A renormalized lower bound for the spin-1 XXZ chain

Each site n ∈ ℤ has a spin Sₙ of length 1 (ħ = 1), and

H = Σₙ [SˣₙSˣₙ₊₁ + SʸₙSʸₙ₊₁ + 2 SᶻₙSᶻₙ₊₁].

Bound the ground-state energy per site, e, by consistent marginals that a matrix-product tensor compresses.

Bounds are rounded outwards (lower ones down, upper ones up). Gaps come from the printed numbers.

Turning every second spin by π about y makes the summand −SˣₙSˣₙ₊₁ + SʸₙSʸₙ₊₁ − 2 SᶻₙSᶻₙ₊₁, and all below is in that frame. Take the matrix-product state with A(+) = [[5, 0], [0, 0]], A(0) = [[0, −2], [−2, 0]] and A(−) = [[0, 0], [0, 1]]. On the entries 11, 12, 22 of a symmetric M, its transfer map M → ΣAMAᵀ is [[25, 0, 4], [0, 4, 0], [4, 0, 1]], with leading eigenvalue 13 + 4√10 ≈ 25.65. Contracting with the fixed point [[0.860, 0], [0, 0.140]] (shown rounded) on both sides gives ⟨SˣₙSˣₙ₊₁⟩ = 0.15787, ⟨SʸₙSʸₙ₊₁⟩ = −0.15787 and ⟨SᶻₙSᶻₙ₊₁⟩ = 0.92569, so e ≤ −2.1671. Bond dimension χ = 32 gives e ≤ −2.1723. The best product state found has −2.0000, which puts the correlation energy at about 0.1723. Gaps to −2.1723, in brackets below, are fractions of that.

Minimizing the energy over density matrices of a window whose left and right marginals agree gives e ≥ −2.733 on 2 sites (325%), −2.225 on 3 (31%), −2.209 on 4 (21%) and −2.1798 on 5 (4.4%), the last in 3 s.

Beyond four sites, keep only ω = (1⊗W⊗1)ρ(1⊗W⊗1)ᵀ, of side 9χ², where W sends the inner spins to the product of their matrices: ++ → [[25, 0], [0, 0]], +0 → [[0, −10], [0, 0]], +− → [[0, 0], [0, 0]], 0+ → [[0, 0], [−10, 0]], 00 → [[4, 0], [0, 4]], 0− → [[0, −2], [0, 0]], −+ → [[0, 0], [0, 0]], −0 → [[0, 0], [−2, 0]], −− → [[0, 0], [0, 1]], and so on. If R and L multiply in one more spin's matrix on the right and on the left, the next length's ω′ ⪰ 0 has tr_right ω′ = (1⊗R)ω(1⊗R)ᵀ and tr_left ω′ = (L⊗1)ω(L⊗1)ᵀ. The state is also averaged over the rotation by π about z and the rotation by π about x, which the four-site ρ must respect. The true state meets all these conditions whatever the tensor, so each entry below is a lower bound on e. A column ends when it stalls, closes the gap or grows costly.

sites | side of ρ | the tensor above | a χ = 3 tensor with energy −2.1715
6 | 729 | −2.1779 (3.3%), 0.3 s | −2.1775 (3.0%), 3 s
8 | 6561 | −2.1760 (2.1%), 0.5 s | −2.1750 (1.6%), 5 s
12 | 3¹² | −2.17581 (2.0%), 1 s | −2.1747 (1.4%), 12 s
16 | 3¹⁶ | −2.17581 (2.0%), 1 s | −2.1747 (1.4%), 19 s

Compression leaves a gap of 0.0024 at best in this table, 3.1 times smaller than the 0.0075 of five full sites. A random χ = 2 tensor gives −2.1796 (4.2%) on 12 sites. Altogether −2.1747 ≤ e ≤ −2.1723. The lower bound comes from the table's entry for 16 sites and χ = 3, and the upper from the state with χ = 32, by separate certificates that are not printed.

uncertified mean, in the turned frame | optimum on 16 sites, χ = 3 | a trial state of large χ
SˣₙSˣₙ₊₁ | 0.1856 | 0.1784
SʸₙSʸₙ₊₁ | −0.1856 | −0.1784
SᶻₙSᶻₙ₊₁ | 0.9018 | 0.9078